How small can U²⁺ be?

The uranium ion U²⁺ has 90 electrons and a fixed nucleus, with H = Σᵢ(−½∇ᵢ² − 92/rᵢ) + W (continuum, nonrelativistic, atomic units), where W sums 1/rᵢⱼ over 4005 pairs. What do bounds on energies prove about ⟨Σrᵢ⟩, ⟨Σrᵢ²⟩ and ⟨Σ1/rᵢ²⟩ in an exact ground state, of energy E?

Bounds are rounded outwards (lower ones down, upper ones up), as are the two percentages that pin ⟨Σ1/rᵢ²⟩. The gap and percentages come from the printed numbers.

The Hartree–Fock determinant [Rn] 5f⁴ ⁵I gives E ≤ −25663. So for an observable A and any number t, a lower bound L on H + tA gives, in the ground state, t⟨A⟩ ≥ L − E ≥ L + 25663. Smearing the 90 electrons to Gaussians of width s lowers their repulsion, and their difference from a screening charge (charges q shaped like exp(−r²/a²)) has a positive Coulomb energy. Dropping that square gives Onsager's inequality W ≥ Σᵢu(rᵢ) − D, with u(r) = maxₛ[Σq erf(r/√(a² + s²))/r − 1/(√(2π)s)] and D = ΣΣqq′/√(π(a² + a′²)). That leaves independent electrons, whose lowest levels we add up. At t = 0, (q, a) = (3.8, 0.023), (15.7, 0.087), (38.1, 0.27), (31, 0.89) gives D ≤ 9883.12 (the unrounded sum of self-energies near 250, 1130, 2145, 431 and cross terms near 748, 603, 149, 2379, 614, 1433). At a few radii, with one term for each Gaussian and the smeared electron's self-energy last, adding the terms as rounded:

r | best s | u(r) | screened charge 92 − ru
0.01 | 0.012 | 157 + 201 + 159 + 39 − 33 = 523 | 86.8
0.03 | 0.017 | 109 + 192 + 158 + 39 − 23 = 475 | 77.8
0.1 | 0.035 | 38.0 + 136.3 + 151.1 + 39.1 − 11.4 = 353.1 | 56.7
0.3 | 0.084 | 12.7 + 52.3 + 110.0 + 37.7 − 4.7 = 208.0 | 29.6
1 | 0.30 | 3.80 + 15.70 + 38.08 + 26.90 − 1.33 = 83.15 | 8.9
3 | 1.2 | 1.27 + 5.23 + 12.69 + 10.29 − 0.33 = 29.15 | 4.6

Lower bounds on the filled levels of −½∇² − 92/r + u are 1s² −3723.81, 2s² −651.72, 2p⁶ −632.55, 3s² −166.44, 3p⁶ −156.58, 3d¹⁰ −137.67, 4s² −43.24, 4p⁶ −38.60, 4d¹⁰ −29.82, 4f¹⁴ −17.59, 5s² −10.28, 5p⁶ −8.43, 5d¹⁰ −5.14, 6s² −2.30, 6p⁶ −1.80, 5f⁴ −1.39, so E ≥ −16201.46 − 9883.12 ≥ −26085. That gap, 422 or 1.6% of the upper bound's size, gets divided by t, so t can't be small, while a large t distorts the atom.

The virial theorem puts the kinetic energy at T ≤ 26085. Hardy's inequality gives ⟨Σ1/rᵢ²⟩ ≤ 8T ≤ 208680. Filling oscillator shells, 2 × 1.5 + 6 × 2.5 + 12 × 3.5 + 20 × 4.5 + 30 × 5.5 + 20 × 6.5 = 445, gives ⟨Σrᵢ²⟩ ≥ 445²/2T ≥ 3.7. Filling hydrogenic ones gives ⟨Σ1/rᵢ⟩ ≤ 2√((2/2 + 8/8 + 18/18 + 32/32 + 30/50)T) ≤ 693, so ⟨Σrᵢ⟩ ≥ 90²/693 ≥ 11.6. Adding tA to the one-electron potential, and refitting the screening, gives, around the best t:

A | t | L | ⟨A⟩
Σ1/rᵢ² | −0.02 | −27074 | ≤ 70550
Σ1/rᵢ² | −0.05 | −29002 | ≤ 66780
Σ1/rᵢ² | −0.1 | −35316 | ≤ 96530
Σ1/rᵢ² | 0.03 | −24878 | ≥ 26166
Σ1/rᵢ² | 0.07 | −23604 | ≥ 29414
Σ1/rᵢ² | 0.15 | −21724 | ≥ 26260
Σrᵢ | 50 | −24285 | ≥ 27.5
Σrᵢ | 100 | −22751 | ≥ 29.1
Σrᵢ | 200 | −19994 | ≥ 28.3
Σrᵢ² | 50 | −25044 | ≥ 12.3
Σrᵢ² | 100 | −24312 | ≥ 13.5
Σrᵢ² | 200 | −23127 | ≥ 12.6

With the term 100r², (q, a) = (2.5, 0.019), (9, 0.06), (24.4, 0.16), (53.9, 0.41) gives D ≤ 12325.12 and, per electron, the lower bounds 1s² −3678.91, 2s² −608.07, 2p⁶ −588.59, 3s² −125.59, 3p⁶ −115.57, 3d¹⁰ −96.20, 4s² −2.30, 4p⁶ 2.36, 4d¹⁰ 11.13, 4f¹⁴ 23.04, 5s² 45.59, 5p⁶ 47.94, 5d¹⁰ 52.12, 5f¹² 56.85, so H + tA ≥ −11986.46 − 12325.12 ≥ −24312. Hence ⟨Σrᵢ²⟩ ≥ (−24312 + 25663)/100 ≥ 13.5. Compared with t = 0, this filling has 8 more in 5f, with 2 fewer in 6s and 6 fewer in 6p.

With the term 100r, (q, a) = (2.4, 0.018), (9.8, 0.06), (27.8, 0.17), (50, 0.43) gives D ≤ 12448.80 and, per electron, the lower bounds 1s² −3668.97, 2s² −596.87, 2p⁶ −577.85, 3s² −109.73, 3p⁶ −100.15, 3d¹⁰ −81.84, 4s² 19.17, 4p⁶ 23.70, 4d¹⁰ 32.18, 4f¹⁴ 43.54, 5s² 67.15, 5p⁶ 69.41, 5d¹⁰ 73.46, 5f¹² 78.25, so H + tA ≥ −10301.28 − 12448.80 ≥ −22751. Hence ⟨Σrᵢ⟩ ≥ (−22751 + 25663)/100 ≥ 29.1.

The term −0.05/r² lowers the effective l of s states to √(¼ − 0.1) − ½ = −0.11. Then (q, a) = (3.6, 0.02), (15.1, 0.081), (38.2, 0.26), (31.7, 0.87) gives D ≤ 10072.61 and, per electron, the lower bounds 1s² −4841.28, 2s² −763.25, 2p⁶ −658.18, 3s² −190.94, 3p⁶ −161.57, 3d¹⁰ −139.20, 4s² −49.59, 4p⁶ −39.67, 4d¹⁰ −29.95, 4f¹⁴ −17.36, 5s² −11.91, 5p⁶ −8.62, 5d¹⁰ −5.10, 6s² −2.57, 6p⁶ −1.83, 5f⁴ −1.32, so H + tA ≥ −18929.12 − 10072.61 ≥ −29002. Hence ⟨Σ1/rᵢ²⟩ ≤ (−29002 + 25663)/(−0.05) ≤ 66780.

For comparison, per electron in the determinant's (not canonical) orbitals:

subshell | ⟨1/r²⟩ | ⟨r⟩ | ⟨r²⟩
1s | 16758 | 0.0164 | 0.000361
2s | 1901 | 0.0687 | 0.00553
2p | 635 | 0.0580 | 0.00406
3s | 446 | 0.171 | 0.0333
3p | 149 | 0.162 | 0.0304
3d | 87.6 | 0.141 | 0.0230
4s | 121 | 0.365 | 0.150
4p | 40.4 | 0.364 | 0.150
4d | 22.7 | 0.361 | 0.149
4f | 13.9 | 0.348 | 0.141
5s | 30.7 | 0.757 | 0.638
5p | 9.97 | 0.790 | 0.698
5d | 4.88 | 0.886 | 0.889
5f | 1.72 | 1.31 | 2.06
6s | 5.34 | 1.74 | 3.38
6p | 1.59 | 1.95 | 4.26
sum over all 90 | 44893 | 50.2 | 60.1

So ⟨Σ1/rᵢ²⟩, of which 1s supplies 75%, is pinned between 65% and 149% of the determinant's value. The bound on ⟨Σrᵢ⟩ reaches 58% (from T alone, 23%), and that on ⟨Σrᵢ²⟩, of which 6p supplies 43%, reaches 22% (from T alone, 6.2%). Neither gets an upper bound, since for t < 0 the energy is unbounded below.